The scattering length of the potential sech(r)/r in the s wave, bounded by its Born series

In the continuum in three dimensions, H = −∇² + g v(r) (ħ = 1, mass ½), with v(r) = sech(r)/r. At zero energy and ℓ = 0 the radial function R approaches 1 − a/r. How tightly do N Born terms confine a at g = 3 and g = −0.94, and what changes with ℓ = 1?

Bounds are rounded outwards (lower ones down, upper ones up), as is the limit on the eigenvalues x, but coefficients in formulas go to the nearest. Percentages, except shares of μ, come from the printed numbers.

In the Born series a = m₀g − m₁g² + m₂g³ − …, each order inserts v and the zero-energy Green function 1/max(r, s) once more. Piecewise Taylor polynomials enclose these nested integrals in 0.4 s:

m₀ = ∫ r² v dr ≈ 1.831931
m₁ ≈ 1.547982, m₂ ≈ 1.474036, m₃ ≈ 1.432067, m₄ ≈ 1.397112, m₅ ≈ 1.364286, m₆ ≈ 1.332518

These are moments of a positive measure μ on the eigenvalues x of the Birman–Schwinger kernel K = √v (−∇²)⁻¹ √v, and a = ∫ g dμ/(1 + gx). Here Tr K ≈ 1.5708 and Tr K² ≈ 1.0239, which exceeds each x², so 0 < x < 1/0.98. For g > −0.98, Jensen's inequality for dμ shows that 1.83193g/(1 + 0.845000g) is below a for repulsion and above it for attraction. For x dμ it gives a ≤ 1.83193g − 1.54798g²/(1 + 0.952230g). For (1 − 0.98x)dμ, whose mean is (m₁ − 0.98m₂)/(m₀ − 0.98m₁) ≈ 0.328436, it gives a ≥ 0.464376g/(1 + 0.328436g) + 1.36756g/(1 + 50g/49). With m₀m₂ − m₁² ≈ 0.30408, m₀m₃ − m₁m₂ ≈ 0.34167 and m₁m₃ − m₂² ≈ 0.044032, the two-point Gauss rule sharpens the first formula to (1.83193g + 0.510369g²)/(1 + 1.12360g + 0.144804g²). Decimals are shown rounded, while these formulas, the Born sums and the bounds use unrounded ones. The tables use such rules for N moments, fixing nodes at the ends of the range as needed (Radau, Lobatto), and gaps are relative to a as found by direct integration.

At g = 3 the series diverges, its radius being below m₀/m₁ ≈ 1.183:
N | Born sum | lower | upper | gap
1 | 5.496 | 1.35 | 5.50 | 232%
2 | −8.436 | 1.55 | 2.07 | 29%
3 | 31.36 | 1.711 | 1.884 | 9.7%
4 | −84.63 | 1.7781 | 1.836 | 3.2%
5 | 254.9 | 1.7810 | 1.7884 | 0.41%
6 | −739.7 | 1.78663 | 1.7879 | 0.071%
7 | 2175 | 1.786670 | 1.786760 | 0.0050%
Direct integration (uncertified) gives 1.786748, so the upper bound has 85% of the slack at N = 4.

At g = −0.94 the sector has no bound state, since 0.94 < 0.98:
N | Born sum | lower | upper | gap
1 | −1.722 | −42.2 | −1.7 | 226%
2 | −3.090 | −35.3 | −8.3 | 150%
3 | −4.314 | −32.2 | −14.7 | 97%
4 | −5.432 | −29.3 | −17.71 | 65%
5 | −6.458 | −21.6 | −17.939 | 20%
6 | −7.399 | −18.34 | −17.95803 | 2.1%
7 | −8.263 | −17.973 | −17.958625 | 0.080%
Direct integration (uncertified) gives −17.958650, so the four-term sum misses by 70% and the Gauss rule by 1.4%.

With ℓ = 1, R approaches r − a/r²:
m₀ = ∫ r⁴ v dr/3 ≈ 3.955778
m₁ ≈ 0.3103237, m₂ ≈ 0.04435924, m₃ ≈ 0.007488699
Now Tr K ≈ 0.52360 and Tr K² ≈ 0.048348, so 0 < x < 1/4.5. For g > −4.5, 3.17792g/(1 + 0.0432564g) + 0.777863g/(1 + 2g/9) ≤ a ≤ 3.95578g − 0.310324g²/(1 + 0.142945g). At g = 3 that is 9.838 ≤ a ≤ 9.913, around the integrated 9.8762, a gap of 0.76% instead of 9.7%. The Gauss rule (3.95578g + 0.481981g²)/(1 + 0.200291g + 0.00449865g²) gives a ≥ 9.8730. Numerically, the largest x is 1/5.335 instead of 1/1.024, and its share of μ 27% instead of 84%.